The lowest δ level of charges 10 and −1 at R = 0.68, by local energies

In atomic units and in the 3D continuum, one electron has h = −∇²/2 − 10/r₁ + 1/r₂, with the two centres fixed 0.68 apart. Bound its lowest energy E with angular momentum 2 about the axis.

Final and intermediate bounds are rounded outwards (lower ones down, upper ones up), with their coefficients and those of P rounded in the safe direction. Gaps come from the printed bounds.

1. One centre. Dropping 1/r₂ leaves an atom, whose lowest level here has n = 3: E ≥ −10²/18 = −50/9 ≥ −5.55556.

2. Separation. Put ξ = (r₁ + r₂)/0.68, η = (r₂ − r₁)/0.68, x = (1 − η)/2 and ψ = ρ²e^(2iφ)·(ξ + c)^σ·e^(βη − pξ)P(x), with σ = 6.12/(2p) − 3. Then hψ/ψ + 2p²/0.68² = (GP/P − f)/(2r₁r₂), where y = 1/(ξ + c),
f = σ[2pc + σ + 5 − 2(p(c² − 1) + c(σ + 2))y + (σ − 1)(c² − 1)y²] and GP = x(1 − x)(4(p² − β²)P + 4βP′ − P″) + (1 − 2x)((6β − 7.48)P − 3P′).
By Barta's inequality, P > 0 and GP ≥ P·max f prove that h, at angular momentum 2, is at least −2p²/R², with R the distance between the centres. P comes from the power series, and a polynomial is nonnegative on [0, 1] if its coefficients' running sums are. Here ρ and φ are cylindrical coordinates.
At p = 1.08, σ = 6.12/2.16 − 3 ≈ −0.16667, and c = 0.6 gives f ≤ −1.021 + 0.137y − 0.124y² ≤ −0.983 for 0 < y ≤ 1/1.6.
With β = 1.2, P = 1 has GP + 0.983P = 0.703 − 0.5344x + 1.0944x², with running sums 0.703, 0.1686, 1.263.
So E ≥ −2·1.08²/0.68² = −1458/289 ≥ −5.04499.
At p = 1.045, σ = 6.12/2.09 − 3 ≈ −0.071770, and c = 0.5 gives f ≤ −0.4287 + 0.0259y − 0.0576y² ≤ −0.4257 for 0 < y ≤ 1/1.5.
With β = 1, P = 1 − 0.36x has GP + 0.4257P = 0.0257 + 0.107648x − 0.126216x² + 0.132516x³, with running sums 0.0257, 0.133348, 0.007132, 0.139648.
So E ≥ −2·1.045²/0.68² ≥ −4.72330.
At p = 1.0422, σ = 6.12/2.0844 − 3 ≈ −0.063903, and c = 0.52 gives f ≤ −0.38469 + 0.03149y − 0.04960y² ≤ −0.37969 for 0 < y ≤ 1/1.52.
With β = 1, P = 1 − 0.367x + 0.004x² has GP + 0.37969P = 0.00069 + 0.00653713x − 0.00595807312x² + 0.10773236656x³ − 0.00137889344x⁴, with running sums 0.00069, 0.00722713, 0.00126905688, 0.10900142344, 0.10762253.
So E ≥ −2·1.0422²/0.68² ≥ −4.69802.

3. A trial state. Take ρ²e^(2iφ)·e^(−1.06ξ)Y with Y = 1 + 1.3η + 0.7η². The volume element is (ξ² − η²)dξ dη. So for charges Z₁ and Z₂ and a decay rate w in ξ, ⟨h⟩ = 2⟨w²(ξ² − 1) + (1 − η²)Y′²/Y² − R(Z₁ + Z₂)ξ − R(Z₁ − Z₂)η⟩/(R²⟨ξ² − η²⟩), with separate averages over ξ and η. The prefactor is harmonic, so it only changes the weights. The weight (ξ² − 1)²e^(−2.12ξ) on ξ > 1 gives ⟨ξ⟩ ≈ 2.835913 and ⟨ξ²⟩ ≈ 9.026169. Also
Y² = 1 + 2.6η + 3.09η² + 1.82η³ + 0.49η⁴ and (1 − η²)Y′² = 1.69 + 3.64η + 0.27η² − 3.64η³ − 1.96η⁴.
The weight (1 − η²)²Y² has mean 6152/7875 on |η| < 1, and gives ⟨η⟩ = 481/1538, ⟨η²⟩ = 1736/8459 and ⟨(1 − η²)Y′²/Y²⟩ = 1717/1538. So
⟨h⟩ ≈ 2(1.06²·8.026169 + 1.116385 − 6.12·2.835913 − 7.48·0.3127438)/(0.68²(9.026169 − 0.2052252)), and ⟨h⟩ ≤ −4.68790.

Result: −4.69802 ≤ E ≤ −4.6879. Relative to the trial state's total binding, 4.6879, the gaps are 18.5% (one centre), 7.6% (P of degree 0), 0.76% (P of degree 1) and 0.22% (P of degree 2). Numerical separation gives −4.69203 (uncertified), 0.00599 above the lower bound and 0.00413 below the upper. At p = 1.0422, the best functions of ξ and η would have max f ≈ −0.380101 and min GP/P ≈ −0.367890 (uncertified), where the proof has −0.37969 for both.
With the centres' own energy −10/0.68, the total lies between −19.40391 and −19.39378, at least 13.83822 below the separated limit −50/9.

Second case. One electron has h = −∇²/2 − 10/r₁ + 1/r₂, with the two centres fixed 1.7 apart.

1. One centre. Dropping 1/r₂ leaves an atom, whose lowest level here has n = 3: E ≥ −10²/18 = −50/9 ≥ −5.5556.

2. Separation. Put ξ = (r₁ + r₂)/1.7, η = (r₂ − r₁)/1.7, x = (1 − η)/2 and ψ = ρ²e^(2iφ)·(ξ + c)^σ·e^(βη − pξ)P(x), with σ = 15.3/(2p) − 3. Then hψ/ψ + 2p²/1.7² = (GP/P − f)/(2r₁r₂), where y = 1/(ξ + c),
f = σ[2pc + σ + 5 − 2(p(c² − 1) + c(σ + 2))y + (σ − 1)(c² − 1)y²] and GP = x(1 − x)(4(p² − β²)P + 4βP′ − P″) + (1 − 2x)((6β − 18.7)P − 3P′).
At p = 2.709, σ = 15.3/5.418 − 3 ≈ −0.17608, and c = 0.76 gives f ≤ −1.5744 + 0.0852y − 0.0874y² ≤ −1.5536 for 0 < y ≤ 1/1.76.
With β = 3, P = 1 + 0.28x has GP + 1.5536P = 0.0136 + 0.033732x + 1.81659872x² + 1.86067728x³, with running sums 0.0136, 0.047332, 1.86393072, 3.724608.
So E ≥ −2·2.709²/1.7² ≥ −5.0787.
At p = 2.7, σ = 15.3/5.4 − 3 ≈ −0.16667, and c = 0.75 gives f ≤ −1.4805 + 0.0646y − 0.0850y² ≤ −1.4682 for 0 < y ≤ 1/1.75.
With β = 2.6, P = 1 − 0.544x + 0.035x² has GP + 1.4682P = 0.0002 + 0.0060992x + 0.172407x² + 0.71648x³ − 0.0742x⁴, with running sums 0.0002, 0.0062992, 0.1787062, 0.8951862, 0.8209862.
So E ≥ −2·2.7²/1.7² = −1458/289 ≥ −5.0450.
At p = 2.699, σ = 15.3/5.398 − 3 ≈ −0.16562, and c = 0.75 gives f ≤ −1.4711 + 0.0646y − 0.0844y² ≤ −1.4587 for 0 < y ≤ 1/1.75.
With β = 2.5, P = 1 − 0.748x + 0.156x² − 0.023x³ has GP + 1.4587P = 0.0027 − 0.0011036x + 0.010227008x² + 0.585067116x³ − 0.220974316x⁴ + 0.095183292x⁵, with running sums 0.0027, 0.0015964, 0.011823408, 0.596890524, 0.375916208, 0.4710995.
So E ≥ −2·2.699²/1.7² ≥ −5.0413.

3. A trial state. Take ρ²e^(2iφ)·e^(−2.76ξ)Y with Y = 1 + 2.8η + 4η² + 5η³ + 3.4η⁴. The weight (ξ² − 1)²e^(−5.52ξ) on ξ > 1 gives ⟨ξ⟩ ≈ 1.62517 and ⟨ξ²⟩ ≈ 2.76649. Also
Y² = 1 + 5.6η + 15.84η² + 32.4η³ + 50.8η⁴ + 59.04η⁵ + 52.2η⁶ + 34η⁷ + 11.56η⁸ and (1 − η²)Y′² = 7.84 + 44.8η + 140.16η² + 271.36η³ + 294.6η⁴ + 91.84η⁵ − 257.64η⁶ − 408η⁷ − 184.96η⁸.
The weight (1 − η²)²Y² has mean about 3.70480 on |η| < 1, and gives ⟨η⟩ = 17740/30677, ⟨η²⟩ ≈ 0.386661 and ⟨(1 − η²)Y′²/Y²⟩ ≈ 4.91745. So
⟨h⟩ ≈ 2(2.76²·1.76649 + 4.91745 − 15.3·1.62517 − 18.7·0.578283)/(1.7²(2.76649 − 0.386661)), and ⟨h⟩ ≤ −5.0322.

Result: −5.0413 ≤ E ≤ −5.0322. Relative to the trial state's total binding, 5.0322, the gaps are 10.4% (one centre), 0.92% (P of degree 1), 0.25% (P of degree 2) and 0.18% (P of degree 3). Numerical separation gives −5.0362 (uncertified). At p = 2.699, the best functions of ξ and η would have max f ≈ −1.45929 and min GP/P ≈ −1.44217 (uncertified), where the proof has −1.4587 for both.
With the centres' own energy −10/1.7, the total lies between −10.9237 and −10.9145, at least 5.3589 below the separated limit −50/9.